Two-electron density-matrix bounds for triplet bromonitrene (NBr), (12e, 8o)

The bond length is set to 1.78 Å. H is the Coulomb Hamiltonian of 12 electrons in the 8 natural orbitals of a ³A₂ CASSCF/def2-SVP solution, with 15 inner orbitals (8 a₁, 1 a₂, 3 b₁, 3 b₂) kept full. This finite model is defined by its integrals in double precision, and its lower bounds say nothing about the continuum.

Orbitals (C2v labels; main atomic weights):
1 (a₁): Br 4sσ
2 (a₁): N 2sσ
3 (b₁), 4 (b₂): Br 4pπ
5 (a₁): σ; Br 4p 50%, N 2p 48%
6 (b₁), 7 (b₂): N 2pπ
8 (a₁): σ*; Br 4p 44%, N 2p 44%

The determinant Φ with occupations |22222110⟩ and unpaired spins up lies at −2626.4039 hartree. E is H's lowest triplet eigenvalue, in millihartree (mEh) from there, and −E will be called the correlation energy. How closely does each positivity condition bound E, and what does it forbid?

Energy bounds are rounded outwards (lower ones down, upper ones up). The gaps and percentages that follow come from the printed numbers, and are rounded down where marked ≥.

⟨H⟩ is linear in the one- and two-electron density matrices (the moments), so its minimum under conditions that every state obeys is a lower bound, here certified in interval arithmetic. The minimizing moments are called the optimum. With annihilators a, occupations n = a†a and their total N, ⟨B†B⟩ ≥ 0 for any linear combination B of monomials aa (D), a†a† (Q) or a†a (G). For aaa (T1) or a†aa (T2), the three-electron terms cancel in ⟨B†B + BB†⟩ ≥ 0. With S_z = S = 1, the sum rules are ⟨X(N↑ − 7)⟩ = ⟨X(N↓ − 5)⟩ = ⟨XS₊⟩ = 0 for X = 1 or a†a. They fix 21 ↑↑, 35 ↑↓ and 10 ↓↓ electron pairs, and 0, 3 and 3 hole pairs. The 876 distinct moments fill blocks of these sizes.
operators | A₁ | A₂ | B₁ | B₂
D, Q, ΔS_z = 0 | 24 | 8 | 16 | 16
D, Q, ΔS_z = ±1 | 8 | 4 | 8 | 8
G, ΔS_z = 0 | 48 | 16 | 32 | 32
G, ΔS_z = ±1 | 24 | 8 | 16 | 16
T1, ΔS_z = ±1/2 | 64 | 48 | 56 | 56
T1, ΔS_z = ±3/2 | 12 | 16 | 14 | 14
T2, ΔS_z = ±1/2 | 224 | 144 | 184 | 184
T2, ΔS_z = ±3/2 | 64 | 48 | 56 | 56

H couples Φ by V = 152 mEh to a function with occupations |22220112⟩ that lies Δ = 1022 above it, so those two alone reach about Δ/2 − √(V² + Δ²/4) = −22. Full CI (96 ³A₂ functions) gives a state Ψ with the leading weights |22222110⟩ 0.956, |22220112⟩ 0.016, |22121211⟩ 0.0080, |22211121⟩ 0.0080, |22221111⟩ 0.0050, |21222111⟩ 0.0018 and occupations 1.999, 1.996, 1.989, 1.989, 1.945, 1.010, 1.010, 0.061. Ψ proves E ≤ −47.0480 and is numerically exact, so a lower bound's gap to that is its own slack. Among cheaper upper bounds, CISD (47 functions) gives −44.7 and CISDT (84 functions) gives −46.978, with excitations counted by orbital occupations.

In the ladder, Pauli caps each spin orbital at one electron. An eigenvalue is the least value of a condition's mean square over B with coefficients of norm 1, and the last column has those below −10⁻⁵ of the next two conditions, at each optimum.
conditions | E ≥ | gap | gap over −E | seconds | eigenvalues
D | −12598 | 12550.952 | 26677% | 0.5 | Q −4.8, G −30
D+Pauli | −8702 | 8654.952 | 18396% | 0.4 | Q −1.0, G −8.7
DQ | −166.6 | 119.552 | 254% | 0.6 | G −0.51, T1 −0.23
DG | −62.17 | 15.122 | 32% | 0.8 | Q −0.039, T1 −0.027
DQG | −48.130 | 1.082 | 2.3% | 1 | T1 −0.00084, T2 −0.0017
DQG+T1 | −47.942 | 0.894 | 1.9% | 1.7 | T2 −0.0012
DQG+T2 | −47.0797 | 0.0317 | 0.067% | 11 | –
DQG+T1+T2 | −47.0797 | 0.0317 | 0.067% | 12 | –

D alone lets orbital 1 [Br 4sσ] hold 5.34 electrons, and Pauli closes 31% of the D gap.

The D+Pauli optimum violates Q, for example on orbitals 3, 4 [Br 4pπ]. For B = a†₃↑a†₄↑, B†B = (1−n₃↑)(1−n₄↑) = 1 − n₃↑ − n₄↑ + n₃↑n₄↑ has the rounded mean 0.000 in Ψ, but −0.964 in that optimum. In all, Q closes 99% of the D+Pauli gap. Imposing this inequality alone gives E ≥ −8648, or 0.6% of the gain from Q. All of Q on these 2 orbitals gives E ≥ −8588, or 1.3% of that gain.

The DQ optimum violates G, for example on orbitals 3 [Br 4pπ], 5 [σ], 6 [N 2pπ] and 8 [σ*]. Take B₁ = a†₆↓a₃↓, B₂ = a†₅↓a₈↓ and B₃ = a†₅↑a₈↑.
rounded mean of | Ψ | DQ
B₁†B₁ = n₃↓(1−n₆↓) = n₃↓ − n₃↓n₆↓ | 0.988 | 0.835
B₂†B₂ = (1−n₅↓)n₈↓ = n₈↓ − n₅↓n₈↓ | 0.024 | 0.105
B₃†B₃ = (1−n₅↑)n₈↑ = n₈↑ − n₅↑n₈↑ | 0.028 | 0.104
B₁†B₂ = a†₃↓a₆↓a†₅↓a₈↓ = a†₃↓a†₅↓a₈↓a₆↓ | 0.055 | 0.294
B₁†B₃ = a†₃↓a₆↓a†₅↑a₈↑ = a†₃↓a†₅↑a₈↑a₆↓ | 0.067 | 0.290
B₂†B₃ = a†₈↓a₅↓a†₅↑a₈↑ = −a†₅↑a†₈↓a₈↑a₅↓ | 0.007 | 0.003
For B = B₁ − 2B₂ − 2B₃, the last column gives ⟨B†B⟩ = 0.835 + 4×0.105 + 4×0.104 − 4×0.294 − 4×0.290 + 8×0.003 = −0.641, against 0.764 in Ψ. In all, G closes 99.1% of the DQ gap. Imposing this 3×3 block alone gives E ≥ −157.6, or 7.6% of the gain from G. All of G on these 4 orbitals gives E ≥ −110.7, or 47% of that gain.

The DG optimum violates Q, for example on orbitals 5 [σ] and 8 [σ*]. For B = a†₅↑a†₈↑, B†B = (1−n₅↑)(1−n₈↑) = 1 − n₅↑ − n₈↑ + n₅↑n₈↑ has the rounded mean 0.000 in Ψ, but −0.014 in that optimum. In all, Q closes 93% of the DG gap. Imposing this inequality alone gives E ≥ −60.54, or 12% of the gain from Q. All of Q on these 2 orbitals gives E ≥ −60.28, or 13% of that gain.

The DQG optimum violates T1, for example on orbitals 4 [Br 4pπ], 5 [σ], 6, 7 [N 2pπ] and 8 [σ*]. Take B₁ = a₈↓a₆↓a₅↓ and B₂ = a₇↓a₆↓a₄↓ (braces are anticommutators).
rounded mean of | Ψ | DQG
{B₁†, B₁} = n₅↓n₆↓n₈↓ + (1−n₅↓)(1−n₆↓)(1−n₈↓) = 1 − n₅↓ − n₆↓ − n₈↓ + n₅↓n₆↓ + n₅↓n₈↓ + n₆↓n₈↓ | 0.00146 | 0.00172
{B₂†, B₂} = n₄↓n₆↓n₇↓ + (1−n₄↓)(1−n₆↓)(1−n₇↓) | 0.00026 | −0.00003
{B₁†, B₂} = [n₆↓ + (1−n₆↓)]a†₅↓a†₈↓a₇↓a₄↓ = a†₅↓a†₈↓a₇↓a₄↓ | −0.00028 | −0.00041
The last column's −0.00003 for B₂ is already impossible, and the cross term makes it worse. For B = B₁ + 3B₂, ⟨B†B + BB†⟩ = 0.00172 − 9×0.00003 − 6×0.00041 = −0.00101, against 0.00212 in Ψ. In all, T1 closes 17% of the DQG gap. Imposing this 2×2 block alone gains next to nothing. All of T1 on these 5 orbitals gains next to nothing.

The DQG optimum violates T2, for example on orbitals 3 [Br 4pπ], 5 [σ], 6 [N 2pπ] and 8 [σ*]. Take B₁ = a†₈↑a₅↓a₃↓ and B₂ = a†₃↑a₆↓a₃↓.
rounded mean of | Ψ | DQG
{B₁†, B₁} = n₃↓n₅↓(1−n₈↑) + (1−n₃↓)(1−n₅↓)n₈↑ = n₈↑ + n₃↓n₅↓ − n₃↓n₈↑ − n₅↓n₈↑ | 0.95730 | 0.95494
{B₂†, B₂} = (1−n₃↑)n₃↓n₆↓ + n₃↑(1−n₃↓)(1−n₆↓) | 0.00013 | 0.00001
{B₁†, B₂} = [n₃↓ + (1−n₃↓)]a†₃↑a†₅↓a₈↑a₆↓ = a†₃↑a†₅↓a₈↑a₆↓ | −0.00947 | −0.01126
In the last column the cross term's size exceeds the Cauchy–Schwarz limit √(0.95494×0.00001) = 0.00309. For B = B₁ + 53B₂, ⟨B†B + BB†⟩ = 0.95494 + 2809×0.00001 − 106×0.01126 = −0.21053, against 0.31865 in Ψ. In all, T2 closes 97% of the DQG gap. Imposing this 2×2 block alone gives E ≥ −48.128, or 0.2% of the gain from T2. All of T2 on these 4 orbitals gives E ≥ −48.124, or 0.6% of that gain.

The DQG+T1 optimum violates T2, for example on orbitals 2 [N 2sσ], 3 [Br 4pπ], 5 [σ], 6 [N 2pπ] and 8 [σ*]. Take B₁ = a†₂↑a₆↓a₅↓, B₂ = a†₂↑a₈↓a₃↓, B₃ = a†₂↑a₆↓a₂↓ and B₄ = a†₂↑a₃↓a₂↓.
rounded mean of | Ψ | DQG+T1
{B₁†, B₁} = (1−n₂↑)n₅↓n₆↓ + n₂↑(1−n₅↓)(1−n₆↓) = n₂↑ − n₂↑n₅↓ − n₂↑n₆↓ + n₅↓n₆↓ | 0.02179 | 0.02268
{B₂†, B₂} = (1−n₂↑)n₃↓n₈↓ + n₂↑(1−n₃↓)(1−n₈↓) | 0.00745 | 0.00784
{B₃†, B₃} = (1−n₂↑)n₂↓n₆↓ + n₂↑(1−n₂↓)(1−n₆↓) | 0.00105 | 0.00102
{B₄†, B₄} = (1−n₂↑)n₂↓n₃↓ + n₂↑(1−n₂↓)(1−n₃↓) | 0.00059 | 0.00072
{B₁†, B₂} = [(1−n₂↑) + n₂↑]a†₅↓a†₆↓a₈↓a₃↓ = a†₅↓a†₆↓a₈↓a₃↓ | 0.01081 | 0.01131
{B₁†, B₃} = [(1−n₂↑)n₆↓ − n₂↑(1−n₆↓)]a†₅↓a₂↓ = −(n₂↑ − n₆↓)a†₅↓a₂↓ | 0.00062 | 0.00041
{B₁†, B₄} = [(1−n₂↑) + n₂↑]a†₅↓a†₆↓a₃↓a₂↓ = a†₅↓a†₆↓a₃↓a₂↓ | −0.00058 | −0.00035
{B₂†, B₃} = [(1−n₂↑) + n₂↑]a†₃↓a†₈↓a₆↓a₂↓ = a†₃↓a†₈↓a₆↓a₂↓ | −0.00077 | −0.00086
{B₂†, B₄} = −[(1−n₂↑)n₃↓ − n₂↑(1−n₃↓)]a†₈↓a₂↓ = (n₂↑ − n₃↓)a†₈↓a₂↓ | 0.00056 | 0.00111
{B₃†, B₄} = [(1−n₂↑)n₂↓ − n₂↑(1−n₂↓)]a†₆↓a₃↓ = −(n₂↑ − n₂↓)a†₆↓a₃↓ | −0.00025 | −0.00027
For B = B₁ − 2B₂ − B₃ + 3B₄, the last column gives ⟨B†B + BB†⟩ = 0.02268 + 4×0.00784 + 0.00102 + 9×0.00072 − 4×0.01131 − 2×0.00041 − 6×0.00035 − 4×0.00086 − 12×0.00111 + 6×0.00027 = −0.00176, against 0.00169 in Ψ. In all, T2 closes 96% of the DQG+T1 gap. Imposing this 4×4 block alone gives E ≥ −47.939, or 0.3% of the gain from T2. All of T2 on these 5 orbitals gives E ≥ −47.909, or 3.8% of that gain.

The optima's moments, here and above, are uncertified. In this selection, n with no arrow counts both spins, and S is an orbital's spin.
rounded mean of | Ψ | DQG+T1+T2 | DQG+T1 | DQG | DQ
n₁ | 1.999 | 1.999 | 1.999 | 1.999 | 1.999
n₂ | 1.996 | 1.996 | 1.995 | 1.995 | 1.981
n₃, n₄ | 1.989 | 1.989 | 1.988 | 1.988 | 1.837
n₅ | 1.945 | 1.945 | 1.943 | 1.943 | 1.790
n₆, n₇ | 1.010 | 1.011 | 1.012 | 1.012 | 1.164
n₈ | 0.061 | 0.061 | 0.063 | 0.063 | 0.226
a†₈↑a†₈↓a₅↓a₅↑ | −0.123 | −0.123 | −0.125 | −0.124 | −0.293
a†₈↑a†₈↓a₂↓a₂↑ | −0.032 | −0.032 | −0.034 | −0.036 | −0.047
a†₈↑a†₈↓a₁↓a₁↑ | −0.017 | −0.017 | −0.018 | −0.017 | −0.010
S₆·S₇ | 0.245 | 0.245 | 0.245 | 0.244 | 0.182
S₅·S₈ | −0.011 | −0.011 | −0.012 | −0.012 | −0.005

So −47.0797 ≤ E ≤ −47.0480. CISD provably holds at least 44.7/48.130 ≥ 92.8% of the correlation energy by DQG, and 44.7/47.0797 ≥ 94.9% by DQG+T1+T2.